The magnetization curve of the spin-(1, 3/2, 1) Heisenberg trimerized chain

Each cell n ∈ ℤ has spins aₙ, bₙ and cₙ of lengths 1, 3/2 and 1 (ħ = 1), and

H = H₀ − h Sᶻ_total, with H₀ = Σₙ [aₙ·bₙ + bₙ·cₙ + 1.5 cₙ·aₙ₊₁].

Bound M, the ground state's Sᶻ per cell, for h ≥ 0.

Bounds on energies, M and h are rounded outwards (lower ones down, upper ones up). Widths come from the printed bounds.

Let e(h) be the ground-state energy per cell. At h = 3, the translates of

K = a₂·b₂ + b₂·c₂ + 0.75 c₁·a₂ + 0.75 c₂·a₃ − 2.5 aᶻ₂ − 0.5 aᶻ₃ − 3 bᶻ₂ − 0.5 cᶻ₁ − 2.5 cᶻ₂

add up to H. The lowest sectors of K begin at −8.296 for total Sᶻ = ½ (61 states), −8.715 for 3/2 (49), −8.693 for 5/2 (31) and −8.326 for 7/2 (15). So e(3) ≥ −8.715.

Below, L ≤ e comes in the same way from clusters of up to seven spins, with optimized weights. These are separate certificates, which are not printed, and L(3) = −8.601 improves on the bound from K. A matrix-product state with ⟨H₀⟩ ≤ ε and magnetization m (both rounded safely) gives e ≤ U = ε − hm, rounded up. Reversing all spins shows that M ≥ 0 for h > 0. A ground state at h is a trial state at h′, so (h′ − h)M ≤ U(h) − L(h′), and the best h′ on each side gives the last column. A cluster certificate proves M = 3.5 for h > 5.387.

h | ε | m | U | L | proved M
0 | −5.9869 | 0 | −5.9869 | −6.059 | within ±0.27
0.5 | −5.9244 | 0.2133 | −6.031 | −6.12 | 0 to 0.58
1 | −5.6865 | 0.5333 | −6.2198 | −6.32 | 0.19 to 0.91
1.5 | −5.2687 | 0.8684 | −6.5713 | −6.672 | 0.50 to 1.21
2 | −4.74 | 1.1713 | −7.0826 | −7.172 | 0.82 to 1.47
2.5 | −4.1242 | 1.4452 | −7.7372 | −7.813 | 1.13 to 1.73
3 | −3.4139 | 1.7021 | −8.5202 | −8.601 | 1.41 to 1.99
3.5 | −2.3989 | 2.0139 | −9.4475 | −9.512 | 1.69 to 2.28
4 | −1.0118 | 2.3826 | −10.5422 | −10.586 | 2.06 to 2.57
4.5 | −0.5367 | 2.5 | −11.7867 | −11.825 | 2.40 to 2.78
5 | 1.4869 | 2.9261 | −13.1436 | −13.172 | 2.63 to 3.22
5.5 | 4.5 | 3.5 | −14.75 | −14.75 | 3.5

The trial magnetization rises at every step of this grid until it saturates.

At h = 2.5, the rows 2 and 3 give (−7.172 + 7.7372)/0.5 ≤ M ≤ (−7.7372 + 8.601)/0.5. That interval depends on the cluster (a run of sites in the order a₁, b₁, c₁, a₂, …) as follows.

best of up to three clusters of each length, by the sum of both L | L(2) | L(3) | M(2.5) | width, as a part of saturation | time
b₁…b₂ | −7.441 | −8.832 | 0.59 to 2.19 | 46% | 0.07 s
a₁…b₂ | −7.287 | −8.708 | 0.90 to 1.95 | 30% | 0.2 s
b₁…a₃ | −7.207 | −8.617 | 1.06 to 1.76 | 20% | 0.6 s
first table (up to 7 spins) | −7.172 | −8.601 | 1.13 to 1.73 | 17% | 1 s

The rounded table can't prove an exactly flat plateau, but it limits how wide one can be. A state of magnetization M has ⟨H₀⟩ ≥ L + hM for every row of the first table. To be a ground state it must lie at or below every trial energy, which is possible only between the fields listed here for chosen values of M.

M | ⟨H₀⟩ ≥ | lowest h | highest h
1/2 | −5.82 | (−5.82 + 5.9244)/(0.5 − 0.2133) ≥ 0.36 | (−5.2687 + 5.82)/(0.8684 − 0.5) ≤ 1.50
3/2 | −4.063 | (−4.063 + 4.74)/(1.5 − 1.1713) ≥ 2.05 | (−3.4139 + 4.063)/(1.7021 − 1.5) ≤ 3.22
5/2 | −0.575 | (−0.575 + 2.3989)/(2.5 − 2.0139) ≥ 3.75 | (1.4869 + 0.575)/(2.9261 − 2.5) ≤ 4.84